Weighted cluster bounds for the ionic Hubbard model on a chain with triangles and three sites per cell at n = 1

Spin-½ electrons move on an infinite one-dimensional lattice with sites A, B and C in each cell. Each cell's bonds, with the far end's cell offset in brackets, are of four types:
  α: A–B
  β: B–C
  γ: A–A(1)
  δ: A–B(1), B–A(1)
Coordination numbers are 5 for A, 4 for B, and 1 for C.

  H = −Σ_bonds t T_ij + Σ_sites [U d_i + ε n_i],

with T_ij = Σ_σ (c†_iσ c_jσ + h.c.), n_i = n_i↑ + n_i↓ and d_i = n_i↑ n_i↓. Here t = 1 and U = 4; ε = 0.5 on A; ε = −0.5 on B and C. There is n = 1 electron per site, and e is the ground-state energy per site. How well do clusters of 2 to 8 sites, and stars, bound e from below?

Bounds are rounded outwards (lower ones down, upper ones up), and levels are rounded down unless marked “about”. Unless stated otherwise, gaps and percentages come from the printed numbers.

Single bonds. Sharing each site's terms equally among its bonds writes H − μ Σ n_i, with μ = 1.5, as a sum of two-site operators h.
  α, 1 per cell (1 = A, 2 = B): h = −T_12 + 0.8 d_1 + d_2 − 0.2 n_1 − 0.5 n_2. With N = 0 to 4 electrons the lowest levels are 0, −0.35 − 0.05√409 ≥ −1.3612, −2.3063, −0.15 − 0.05√401 ≥ −1.1513 and 0.4.
  β, 1 per cell (1 = B, 2 = C): h = −T_12 + d_1 + 4 d_2 − 0.5 n_1 − 2 n_2. The levels are 0, −2.5, −1.25 − 0.25√89 ≥ −3.6085, −2.5 and 0.
  γ, 1 per cell (1 = A, 2 = A): h = −T_12 + 0.8(d_1 + d_2) − 0.2(n_1 + n_2). The levels are 0, −1.2, −0.4√26 ≥ −2.0397, −0.8 and 0.8.
  δ, 2 per cell (1 = A, 2 = B): the same h as α.
A cell has ⟨Σ n_i⟩ = 3, so e ≥ [−2.3063 − 3.6085 − 2.0397 + 2 × (−2.3063) + 1.5 × 3]/3 ≥ −2.6891.

Stars. Give each site its own terms, with μ = 2, and half of each of its bonds. Its neighbours then enter through a single orbital 2, with hopping ½√(Σt²).
  A: Σt² = 5 × 1², so h = −√1.25 T_12 + 4 d_1 − 1.5 n_1, with lowest levels 0, −0.75 − 0.25√29 ≥ −2.0963, −2.9711, −0.25 − 0.75√5 ≥ −1.9271 and 1 for N = 0 to 4.
  B: Σt² = 4 × 1², so h = −T_12 + 4 d_1 − 2.5 n_1, with lowest levels 0, −1.25 − 0.25√41 ≥ −2.8508, −3.7576, −3 and −1 for N = 0 to 4.
  C: Σt² = 1², so h = −0.5 T_12 + 4 d_1 − 2.5 n_1, with lowest levels 0, −1.25 − 0.25√29 ≥ −2.5963, −2.9298, −1.75 − 0.25√13 ≥ −2.6514 and −1 for N = 0 to 4.
So e ≥ [−2.9711 − 3.7576 − 2.9298 + 2 × 3]/3 = −1.2195.

Upper bounds come from trial states. Uncorrelated sites, filled at random so as to minimize just the on-site terms, have energy −1/6. A Hartree–Fock state in a doubled cell (local spins up to 0.42, hardly any net spin) gives e ≤ −0.7955. Matrix-product states of bond dimension 16, 40 and 100 give e ≤ −0.8660, −0.9095 and −0.9176. A gap is the distance from a lower bound to −0.9176, relative to the energy −1/6 + 0.9176 ≈ 0.7509 gained over the uncorrelated sites.

Anderson's clusters. Averaging a ground state over the lattice's symmetries keeps its energy and gives equivalent terms equal means. So if a cluster operator h has the same total coefficient, for each type of term, as one cell of H − μ Σ n_i, then 3e − 3μ = ⟨h⟩, which is at least the lowest level λ of h over all sectors of particle number and Sᶻ. Each bound has its own best μ, and a cluster's means refer to a mixture of the lowest states of h with the right density. Several clusters (I, II, …) may share h, and then their λ add. In equal sharing, each of them counts once for every symmetric copy that it has per cell. The table gives the lower bound on e when each total is shared equally, and when the shares are optimized. Sites are named by position, so B1 is site B of cell 1.
row | sites | shape | bonds | largest sector | equal weights | optimized | gap | seconds
(a) | A0 B0 A1; A0 B0 C0 | triangle; path | 1α 1γ 1δ; 1α 1β | 9 | −1.7337 | −1.6471 | 97% | 0.1
(b) | A0 B0 C0 A1 | triangle, one dangling site | 1α 1β 1γ 1δ | 36 | −1.4321 | −1.4185 | 67% | <0.1
(c) | A0 B0 C0 A1 B1 | two triangles, one dangling site | 2α 1β 1γ 2δ | 100 | −1.3449 | −1.3171 | 53% | 0.1
(d) | A0 A1 B1 C1 A2 | two triangles, one dangling site | 1α 1β 2γ 2δ | 100 | −1.0961 | −1.0829 | 22% | 0.1
(e) | A0 B0 A1 B1 C1 A2 | three triangles, one dangling site | 2α 1β 2γ 3δ | 400 | −1.1541 | −1.0585 | 19% | 0.5
(f) | A0 B0 A1 B1 C1 A2 B2 | four triangles, one dangling site | 3α 1β 2γ 4δ | 1225 | −1.1580 | −1.0360 | 16% | 1
(g) | A0 A1 B1 C1 A2 B2 C2 A3 | four triangles, two dangling sites | 2α 2β 3γ 4δ | 4900 | −1.0453 | −1.0102 | 12% | 7
With equal weights (e) and (f) each lose to some smaller cluster. Optimized, (f) with 7 sites beats every equal-weight row.

Number the sites as listed, from 1. Row (a) has bonds α 12, γ 13, δ 23 in I and α 12, β 23 in II. Its optimized weights, at μ = 3.29, round to
  h on I = −0.92 T_12 − T_13 − 2 T_23 + 0.07 d_1 + 3.94 d_3 + 3.13 d_2 − 0.54 n_1 − 2.28 n_3 − 2.63 n_2.
  h on II = −0.08 T_12 − T_23 − 0.01 d_1 + 0.87 d_2 + 4 d_3 + 0.03 n_1 − 1.16 n_2 − 3.79 n_3.
With 0, 1, 2, … electrons the lowest levels are about 0.00, −4.88, −8.657, −8.659, −8.59, −6.94, −3.76 on I; 0.00, −4.13, −6.155, −6.153, −6.150, −5.97, −4.98 on II. The proved minima give e ≥ [−8.6588 − 6.1554 + 3.29 × 3]/3 ≥ −1.6481. A separate certificate, not shown, has less rounded coefficients, and its own minima over all particle numbers give −1.6471.

Row (d) has bonds α 23, β 34, γ 12 25, δ 13 35. Its optimized weights, at μ = 2.06, round to
  h = −T_23 − T_34 − (T_12 + T_25)/2 − 2(T_13 + T_35)/2 + 1.22(d_1 + d_5)/2 + 2.78 d_2 + 4 d_3 + 4 d_4 − 0.54(n_1 + n_5)/2 − 1.02 n_2 − 2.56 n_3 − 2.56 n_4.
The levels are about 0.00, −4.20, −7.44, −9.23, −9.428, −9.429, −9.27, −8.45, −6.73, −4.47, −1.36. The proved minimum gives e ≥ [−9.4287 + 2.06 × 3]/3 = −1.0829.

Row (e) has bonds α 12 34, β 45, γ 13 36, δ 14 23 46. Its optimized weights, at μ = 2.07, round to
  h = −0.14 T_12 − 0.86 T_34 − T_45 − 0.53 T_13 − 0.47 T_36 − 0.93 T_14 − 0.26 T_23 − 0.81 T_46 + 0.95 d_1 + 2.52 d_3 + 0.53 d_6 + 0.27 d_2 + 3.73 d_4 + 4 d_5 − 0.43 n_1 − 1.01 n_3 − 0.13 n_6 − 0.16 n_2 − 2.41 n_4 − 2.57 n_5.
The levels are about 0.00, −3.97, −7.07, −8.79, −9.21, −9.384, −9.387, −9.24, −8.91, −8.04, −6.34, −4.29, −1.42. The proved minimum gives e ≥ [−9.3870 + 2.07 × 3]/3 = −1.0590. A separate certificate with less rounded coefficients gives −1.0585.

Row (f) has bonds α 12 34 67, β 45, γ 13 36, δ 14 23 37 46. In its certificate, at μ = 2.12, h is the sum over rows of the coefficient times the average of the operators.
operators | equal share | mean at equal shares (uncertified) | optimized coefficient, rounded
T_ij on α bonds, total −1:
  T_12, T_67 | 2/3 | 1.00 | −0.1
  T_34 | 1/3 | 0.29 | −0.9
T_ij on δ bonds, total −2:
  T_14, T_46 | 1/2 | 0.65 | −1.48
  T_23, T_37 | 1/2 | 0.93 | −0.52
d_i on A, total 4:
  d_1, d_6 | 2/3 | 0.10 | 1.16
  d_3 | 1/3 | 0.11 | 2.84
d_i on B, total 4:
  d_2, d_7 | 2/3 | 0.17 | 0.38
  d_4 | 1/3 | 0.18 | 3.62
n_i on A, total −1.62:
  n_1, n_6 | 2/3 | 0.86 | −0.48
  n_3 | 1/3 | 0.81 | −1.14
n_i on B, total −2.62:
  n_2, n_7 | 2/3 | 1.07 | −0.19
  n_4 | 1/3 | 1.02 | −2.43
The terms that leave no choice add −T_45 − (T_13 + T_36)/2 + 4 d_5 − 2.62 n_5.
The levels are about 0.00, −3.94, −7.03, −8.74, −9.17, −9.36, −9.470, −9.468, −9.41, −9.22, −8.98, −8.15, −6.64, −4.50, −1.72. The proved minimum gives e ≥ [−9.4702 + 2.12 × 3]/3 ≥ −1.0368. A separate certificate with less rounded coefficients gives −1.0360. Equal weights let ⟨T_12⟩ exceed ⟨T_34⟩ by 0.71, and the optimum brings both to about 0.69.

Reweighting (f) gains 0.1220, or 51% of its gap at equal weights. By the unrounded bounds of separate runs, reweighting only T_ij gives 47% of that gain, only n_i gives 1% and only d_i gives under 1%. Reweighting all but T_ij gives 9%, all but n_i gives 52% and all but d_i gives 48%.

The gap 0.1184 of (f) splits among the terms of H by the difference of their uncertified means:
term | coefficient per site | mean in the bound | in the best trial state | part of the gap
T_ij on α bonds | −1/3 | 0.686 | 0.582 | 0.035
T_ij on β bonds | −1/3 | 1.074 | 1.237 | −0.054
T_ij on γ bonds | −1/3 | 0.795 | 0.818 | −0.008
T_ij on δ bonds | −2/3 | 0.782 | 0.560 | 0.148
d_i on A | 4/3 | 0.096 | 0.094 | −0.003
d_i on B | 4/3 | 0.191 | 0.182 | −0.012
d_i on C | 4/3 | 0.127 | 0.142 | 0.020
n_i on A | 1/6 | 0.855 | 0.833 | −0.004
n_i on B | −1/6 | 1.063 | 1.073 | −0.002
n_i on C | −1/6 | 1.082 | 1.094 | −0.002

Result: −1.0102 ≤ e ≤ −0.9176, a gap of 12%. The lower bound comes from row (g), by a separate certificate that is not shown. The best mean-field energy found, −0.7955, is too high by 0.1221 to 0.2147.